Testing a bound from the variance for a quadratic-plus-quartic potential in three dimensions

(a) A particle in three dimensions has H = −∇² + V with V = r⁴ − r²/4 (ħ²/2m = 1). E₀ is its lowest energy with angular momentum ℓ = 1. Writing ψ = rYf(r), with Y a spherical harmonic, makes f a radial function in 5 dimensions, with ∇²f = f″ + 4f′/r and weight r⁴. The state f = φ = e^(−r²) has mean energy η and variance σ². Let C = η − σ²/8, which is Temple's formula with the gap above φ in the harmonic problem whose lowest state is φ. Prove or refute the claim E₀ ≥ C.
(b) As in (a), with V = r⁴ − r².

Bounds are rounded outwards (lower ones down, upper ones up), and in the proof C is rounded towards E₀. Percentages come from the rounded numbers as printed.

(a) For f = φ = e^(−r²), (H − 10)f = (r⁴ − 17r²/4)φ. Averaging over the normalized φ², ⟨rⁿ⁺²⟩/⟨rⁿ⟩ = (n + 5)/4, so ⟨r²⟩ = 5/4, ⟨r⁴⟩ = 35/16, ⟨r⁶⟩ = 315/64 and ⟨r⁸⟩ = 3465/256. Then
  (f, (H − 10)f) = ⟨r⁴ − 17r²/4⟩ = 35/16 − 85/16 = −25/8
  ‖(H − 10)f‖² = ⟨r⁸ − 17r⁶/2 + 289r⁴/16⟩ = 3465/256 − 5355/128 + 10115/256 = 1435/128
so η = 10 − 25/8 = 55/8 and σ² = 1435/128 − (25/8)² = 185/128. So C = 55/8 − (185/128)/8 = 6855/1024 < 6.695. Temple's inequality would need a proof that the rest of the spectrum in this sector lies above 55/8 + 8 = 119/8.

For real W(r), integrating ‖f′ + Wf‖² by parts gives H = A†A + U, with A = d/dr + W and U = V + div W − W², where div W = W′ + 4W/r (it is enough to treat f that vanish near r = 0). As A†A ≥ 0, E₀ ≥ inf U, and a number lies under U if the difference can be written with no negative term. With W = kr² + br + a, U = (1 − k²)r⁴ − 2bkr³ − (2ak + b² + 1/4)r² + (6k − 2ab)r + 5b − a² + 4a/r, and inf U is largest near a = 0.276, b = 0.586 and k = 0.775. For W = 23r²/30 + 3r/5 + 4/15,
  div W = 23r/5 + 3 + 16/(15r) and W² = 529r⁴/900 + 23r³/25 + 173r²/225 + 8r/25 + 16/225
  U = 371r⁴/900 − 23r³/25 − 917r²/900 + 107r/25 + 659/225 + 16/(15r)
  r(U − 269/40) = 371r⁵/900 − 23r⁴/25 − 917r³/900 + 107r²/25 − 6833r/1800 + 16/15 = (r − 3/4)²[(371/900)r(r − 3/2)² + (187/200)(r − 17/12)² + 53r/2880 + 527/28800] + 959r/230400 + 13/15360 ≥ 0
so E₀ ≥ 269/40 = 6.725. That exceeds C, so the claim is true here. From above, E₀ ≤ η.

So 6.725 ≤ E₀ ≤ 6.875, a gap of 2.2% of the height above the bottom of the well (6.79). Numerically (uncertified) E₀ ≈ 6.7709. On the same scale the lower bound misses it by 0.68%, and the upper by 1.5%. C ≈ 6.6943 lies below the numerical E₀ by 1.1% of that scale. The next level in this sector is near 15.6, against η ≈ 6.88.

(b) For f = φ = e^(−r²), (H − 10)f = (r⁴ − 5r²)φ. Averaging over the normalized φ², ⟨rⁿ⁺²⟩/⟨rⁿ⟩ = (n + 5)/4, so ⟨r²⟩ = 5/4, ⟨r⁴⟩ = 35/16, ⟨r⁶⟩ = 315/64 and ⟨r⁸⟩ = 3465/256. Then
  (f, (H − 10)f) = ⟨r⁴ − 5r²⟩ = 35/16 − 25/4 = −65/16
  ‖(H − 10)f‖² = ⟨r⁸ − 10r⁶ + 25r⁴⟩ = 3465/256 − 1575/32 + 875/16 = 4865/256
so η = 10 − 65/16 = 95/16 and σ² = 4865/256 − (65/16)² = 5/2. So C = 95/16 − (5/2)/8 = 45/8 = 5.625. Temple's inequality would need a proof that the rest of the spectrum in this sector lies above 95/16 + 8 = 223/16.

With W = kr² + br + a, U = (1 − k²)r⁴ − 2bkr³ − (2ak + b² + 1)r² + (6k − 2ab)r + 5b − a² + 4a/r, and inf U is largest near a = 0.310, b = 0.297 and k = 0.845. For W = 17r²/20 + 3r/10 + 3/10,
  div W = 51r/10 + 3/2 + 6/(5r) and W² = 289r⁴/400 + 51r³/100 + 3r²/5 + 9r/50 + 9/100
  U = 111r⁴/400 − 51r³/100 − 8r²/5 + 123r/25 + 141/100 + 6/(5r)
  r(U − 2259/400) = 111r⁵/400 − 51r⁴/100 − 8r³/5 + 123r²/25 − 339r/80 + 6/5 = (r − 5/3)²[(r − 2/3)²(111r/400 + 65663/91200) + (5929/91200)(r − 268/231)²] + (49/720)(r − 1)² ≥ 0
so E₀ ≥ 2259/400 > 5.647. That exceeds C, so the claim is true here. From above, E₀ ≤ η.

So 5.647 ≤ E₀ ≤ 5.938, a gap of 4.9% of the height above the bottom of the well (5.95). Numerically (uncertified) E₀ ≈ 5.7040. On the same scale the lower bound misses it by 0.96%, and the upper by 3.9%. C = 5.625 lies below the numerical E₀ by 1.3% of that scale. The next level in this sector is near 14.1, against η ≈ 5.94.